Free energy of the Ising antiferromagnet on the king's-move lattice with two types of bond

The infinite king's-move lattice has a site at each integer (x,y). Sites that differ by (1,0), (1,−1) or (1,1) share a bond of type 1, and those that differ by (0,1) share a bond of type 2. Each site has a spin + or −, and δᵢⱼ is 1 for equal spins and 0 otherwise. The Boltzmann weight has a factor (3/5)^δᵢⱼ for each bond of type 1 and (5/6)^δᵢⱼ for each bond of type 2. Up to a shift of the energy's zero, that is H = −ΣJσᵢσⱼ with βJ₁ = −0.255 and βJ₂ = −0.091. Z sums these weights on a box of N sites with free boundaries. Bound p = lim (ln Z)/N, which is −βf per site.

Bounds are rounded outwards (lower ones down, upper ones up). Gaps and percentages come from the printed numbers.

Label sublattices by x mod 2, and give the states +, − independent probabilities (1/9, 8/9) on sublattice 0; (8/9, 1/9) on sublattice 1. By Gibbs–Bogoliubov, p is at least any state's entropy plus its mean log weight, here 0.34883 + (16/27) ln(3/5) + (65/81) ln(5/6), so p ≥ −0.1002.

Order the sites by y, then x, and write the weight as a product of one factor W per site, which depends on that site and on a few earlier ones, its shield. Summing over the last site turns its W into a number R(shield), and so on backwards, so each site multiplies Z by between min R and max R. Moving a positive factor from some sites in one W to their translates in another leaves p unchanged, and can make R more even. Site 0 is the origin, and its shield is the first k of 1, 2, … = (−1,0), (1,−1), (0,−1), (−1,−1), (2,−1), (−2,0), (3,−1), (−3,0), (4,−1), (−4,0), (5,−1), (−5,0), (6,−1). Shield states are listed up to reversing all spins.

With nothing moved, only the sites that interact with site 0 matter.
W = (3/5)^(δ₀₁ + δ₀₂ + δ₀₄) · (5/6)^δ₀₃, so R(++++) = 9/50 + 1 = 59/50, R(+++−) = R(+−++) = R(+−−−) = 3/10 + 3/5 = 9/10, R(++−+) = 27/125 + 5/6 = 787/750, R(++−−) = R(+−+−) = R(+−−+) = 9/25 + 1/2 = 43/50.
Hence 43/50 ≤ e^p ≤ 59/50, and −0.151 ≤ p ≤ 0.166.

At k = 4, move factors from 1,3 to 0,2; 1,4 to 0,3 and 2,3 to 0,1.
W = (3/5)^(δ₀₁ + δ₀₂ + δ₀₄) · (5/6)^δ₀₃ · (14/13)^(δ₀₂ − δ₁₃) · (18/17)^(δ₀₃ − δ₁₄) · (28/27)^(δ₀₁ − δ₂₃), so R(++++) = 1.026, R(+++−) = 0.31765 + 0.53724 ≈ 0.8549, R(++−+) = 0.228 + 0.833 = 1.061, R(++−−) = 0.9315, R(+−++) = 0.8556, R(+−+−) = 0.8698, R(+−−+) = 0.8592, R(+−−−) = 0.9299.
Hence, rounding outwards, 0.8548 ≤ e^p ≤ 1.062, and −0.157 ≤ p ≤ 0.061.

At k = 5, move factors from 1,2 to 0,5; 1,3 to 0,2; 1,4 to 0,3 and 2,4 to 5,3.
W = (3/5)^(δ₀₁ + δ₀₂ + δ₀₄) · (5/6)^δ₀₃ · (8/7)^(δ₀₃ + δ₀₅ − δ₁₂ − δ₁₄) · (22/21)^(δ₀₂ − δ₁₃) · (18/17)^(−δ₂₄ + δ₃₅), so R(+++++) = 0.9108, R(++++−) = 0.9376, R(+++−+) = 0.8936, R(+++−−) = 0.3000 + 0.5727 = 0.8727, R(++−++) = 0.8757, R(++−+−) = 1.007, R(++−−+) = 0.8771, R(++−−−) = 0.9545, R(+−+++) = 0.9024, R(+−++−) = 0.8864, R(+−+−+) = 0.9834, R(+−+−−) = 0.9037, R(+−−++) = 0.8838, R(+−−+−) = 0.9674, R(+−−−+) = 0.9868, R(+−−−−) = 0.600 + 0.410 = 1.010.
Hence, rounding outwards, 0.8727 ≤ e^p ≤ 1.011, and −0.137 ≤ p ≤ 0.011.

At k = 6, move factors from 1,2 to 0,5; 1,4 to 0,3; 1,6 to 0,1; 2,4 to 0,6 and 2,5 to 1,0.
W = (3/5)^(δ₀₁ + δ₀₂ + δ₀₄) · (5/6)^δ₀₃ · (17/15)^(δ₀₅ − δ₁₂) · (7/6)^(δ₀₃ − δ₁₄) · (19/20)^(δ₀₁ − δ₁₆) · (8/7)^(δ₀₆ − δ₂₄) · (23/24)^(δ₀₁ − δ₂₅). The 32 sums run from R(+−+−+−) = 0.5267 + 0.3600 = 0.8867 to R(++++−−) = 0.12652 + 0.85714 ≈ 0.9837.
Hence, rounding outwards, 0.8866 ≤ e^p ≤ 0.9837, and −0.121 ≤ p ≤ −0.016.

Next, arbitrary moved factors are optimized for each side separately, the lower one by a local search. The upper bound is then the Markov entropy decomposition, which replaces the entropy per site by that of a site given its shield. Gaps are relative to Δ = p + 0.1643, the gain over uniformly random states, which is 0.105 at the midpoint of the best bounds.
k | shield states | p ≥ | p ≤ | gap/Δ | time
4 | 8 | −0.135 | −0.004 | 125% | 0.06 s
5 | 16 | −0.118 | −0.006 | 107% | 0.06 s
6 | 32 | −0.095 | −0.032 | 60% | 0.07 s
7 | 64 | −0.081 | −0.042 | 37% | 0.08 s
9 | 256 | −0.071 | −0.050 | 20% | 0.2 s
11 | 1,024 | −0.066 | −0.053 | 12% | 0.7 s
13 | 4,096 | −0.0635 | −0.0558 | 7.3% | 19 s

Adding (−2,0) at k = 6 divides the gap by 1.8, while adding (2,−1) at k = 5 removes 15% of it. The table's lower bounds first beat the product state's at k = 6. The Bethe approximation, −0.0633, is not excluded by the bounds. At k = 9, the upper bound is 0.166 with nothing moved, no better with one-site factors, −0.047 with pairs, no better with triples and −0.050 with four-site factors, as with all factors.

The local distribution that attains the k = 13 upper bound has, uncertified, ⟨δᵢⱼ⟩ = 0.300 on type 1 and ⟨δᵢⱼ⟩ = 0.648 on type 2, against 0.198 and 0.802 in the product state. With the weight (5/6)^(δᵢⱼ) changed to w^(δᵢⱼ), the bounds on p are these.
w | product state ≥ | k = 9 ≥ | k = 9 ≤
3/5 | −0.329 | −0.2379 | −0.2319
3/4 | −0.183 | −0.130 | −0.115
4/5 | −0.133 | −0.094 | −0.076
5/6 | −0.101 | −0.071 | −0.050
7/8 | −0.061 | −0.042 | −0.017
10/11 | −0.029 | −0.019 | 0.010
11/10 | 0.139 | 0.105 | 0.158